Positive kernels for the spin-½ chain with Heisenberg couplings (2/3)^(r − 1) and short-range Ising bonds

Each site n ∈ ℤ has a spin Sₙ of length ½ (ħ = 1), and

H = Σₙ Σᵣ J(r) Sₙ·Sₙ₊ᵣ + Σₙ [0.5 SᶻₙSᶻₙ₊₁],

with J(r) = (2/3)^(r − 1) for every r ≥ 1. Bound the ground-state energy per site, e, with no cut-off on the range.

Bounds are rounded outwards (lower ones down, upper ones up), and each term of a lower bound, such as the self-energy, is rounded down. Gaps and percentages come from the printed numbers.

For a block of ℓ adjacent spins with total spin T, let Q(ℓ) = T² ≥ 0. Summed over positions, it holds each pair at distance r < ℓ with weight 2(ℓ − r), and each Sₙ² with weight ℓ. Since J = 1, 2/3, 4/9, 8/27, 16/81, 32/243, … is convex, the numbers a(ℓ) = [J(ℓ − 1) − 2J(ℓ) + J(ℓ + 1)]/2 are positive: a(4) = 2/81, a(5) = 4/243, a(6) = 8/729, a(7) = 16/2187, …. Per site, the sum of a(ℓ)Q(ℓ) over ℓ ≥ 4 is ½G(0) Sₙ² + Σᵣ G(r) Sₙ·Sₙ₊ᵣ, where G equals J for r ≥ 3 and continues inwards along a straight line, G(2) = 16/27, G(1) = 20/27 and G(0) = 8/9. G is called a positive kernel because this operator is nonnegative. Odd blocks have half-integer spin and Q ≥ 3/4, so it is even at least (3/4)[a(5) + a(7) + …] ≥ 0.0222.

Taking that operator out of H leaves J − G = 7/27 at r = 1 and 2/27 at r = 2, the short-range terms, and the self-energy −(4/9) Sₙ² = −1/3. Apart from that constant, this is the sum of the translates of

K = (7/54) (S₁·S₂ + S₂·S₃) + (2/27) S₁·S₃ + (1/4) (Sᶻ₁Sᶻ₂ + Sᶻ₂Sᶻ₃),

and so at least K's lowest level per site. The sectors of K begin at −5/24 ≈ −0.20833 for total Sᶻ = ±½ (3 states) and 5/24 ≈ 0.208 for ±3/2 (1). So e ≥ −0.2084 − 0.3334 + 0.0222 = −0.5196.

A matrix-product state of bond dimension 24, with blocks of over 49 spins bounded piecewise by Cauchy–Schwarz, gives e ≤ −0.452. It has ⟨Q(4)⟩ = 0.76, ⟨Q(5)⟩ = 0.86, ⟨Q(6)⟩ = 0.83, ⟨Q(7)⟩ = 0.90 and ⟨Q(12)⟩ = 0.96. Its Σ a(ℓ)[⟨Q(ℓ)⟩ − min Q(ℓ)] over 4 ≤ ℓ ≤ 49 is 0.040, which is 59% of the gap from −0.452 down to −0.5196.

Using only blocks with ℓ ≥ 6 gives G(0), …, G(4) ≈ 0.5267, 0.4609, 0.3951, 0.3292, 0.2634, so J − G ≈ 0.5391, 0.2716, 0.1152, 0.0329. Sharing each remaining term unevenly among its copies on five spins gives

K = 0.07 S₁·S₂ + 0.19955 S₂·S₃ + 0.19955 S₃·S₄ + 0.07 S₄·S₅ + 0.2716 S₂·S₄ + 0.0576 S₁·S₄ + 0.0576 S₂·S₅ + 0.0329 S₁·S₅ + 0.05 Sᶻ₁Sᶻ₂ + 0.2 Sᶻ₂Sᶻ₃ + 0.2 Sᶻ₃Sᶻ₄ + 0.05 Sᶻ₄Sᶻ₅.

The sectors of K begin at −0.30113 for total Sᶻ = ±½, −0.196 for ±3/2 and 0.3647 for ±5/2. So e ≥ −0.3012 − 0.1976 (self-energy) + 0.0098 (odd blocks) − 0.0001 (rounding of the couplings) = −0.4891.

Below, couplings that fit in a cluster are bounded by minimizing over density matrices with equal left and right marginals. The longer ones are each set to their least value, −0.75 J(r), or absorbed in a kernel that equals J at those distances. It is the straight line, or an optimized one that may hold any squares of weighted sums of 25 adjacent spins and reweight the odd blocks. A gap is the distance to −0.452 as a fraction of |e| ≈ 0.452.

spins | ΣJ beyond the cluster | bond by bond | gap | straight line | gap | optimized | gap | its time
3 | 1.3 | −1.50001 | 232% | −0.5195 | 15% | −0.510 | 13% | 0.1 s
4 | 0.89 | −1.309 | 190% | −0.515 | 14% | −0.508 | 12% | 0.1 s
5 | 0.59 | −0.912 | 102% | −0.489 | 8.2% | −0.484 | 7.1% | 0.2 s
6 | 0.40 | −0.840 | 86% | −0.488 | 8.0% | −0.484 | 7.1% | 0.2 s
7 | 0.26 | −0.657 | 45% | −0.474 | 4.9% | −0.471 | 4.2% | 0.3 s
8 | 0.18 | −0.630 | 39% | −0.473 | 4.6% | −0.471 | 4.2% | 2 s

Altogether −0.471 ≤ e ≤ −0.452. The lower bound comes from the table's optimized entry for eight spins, by a separate certificate that is not printed. On eight spins the optimized kernel leaves a gap of 0.019, 9.4 times smaller than the 0.178 from bounding far bonds one by one. The kernels there, and the uncertified means of Sₙ·Sₙ₊ᵣ, are:

r | J | straight-line G | optimized G | mean with the optimized G | in the trial state
0 | – | 0.215 | 0.227 | – | –
1 | 1.0 | 0.195 | 0.209 | −0.450 | −0.432
2 | 0.67 | 0.176 | 0.195 | 0.184 | 0.145
3 | 0.44 | 0.156 | 0.174 | −0.172 | −0.111
4 | 0.30 | 0.137 | 0.153 | 0.140 | 0.070
5 | 0.20 | 0.117 | 0.130 | −0.172 | −0.058
6 | 0.13 | 0.098 | 0.106 | 0.184 | 0.043
7 | 0.088 | 0.078 | 0.084 | −0.450 | −0.037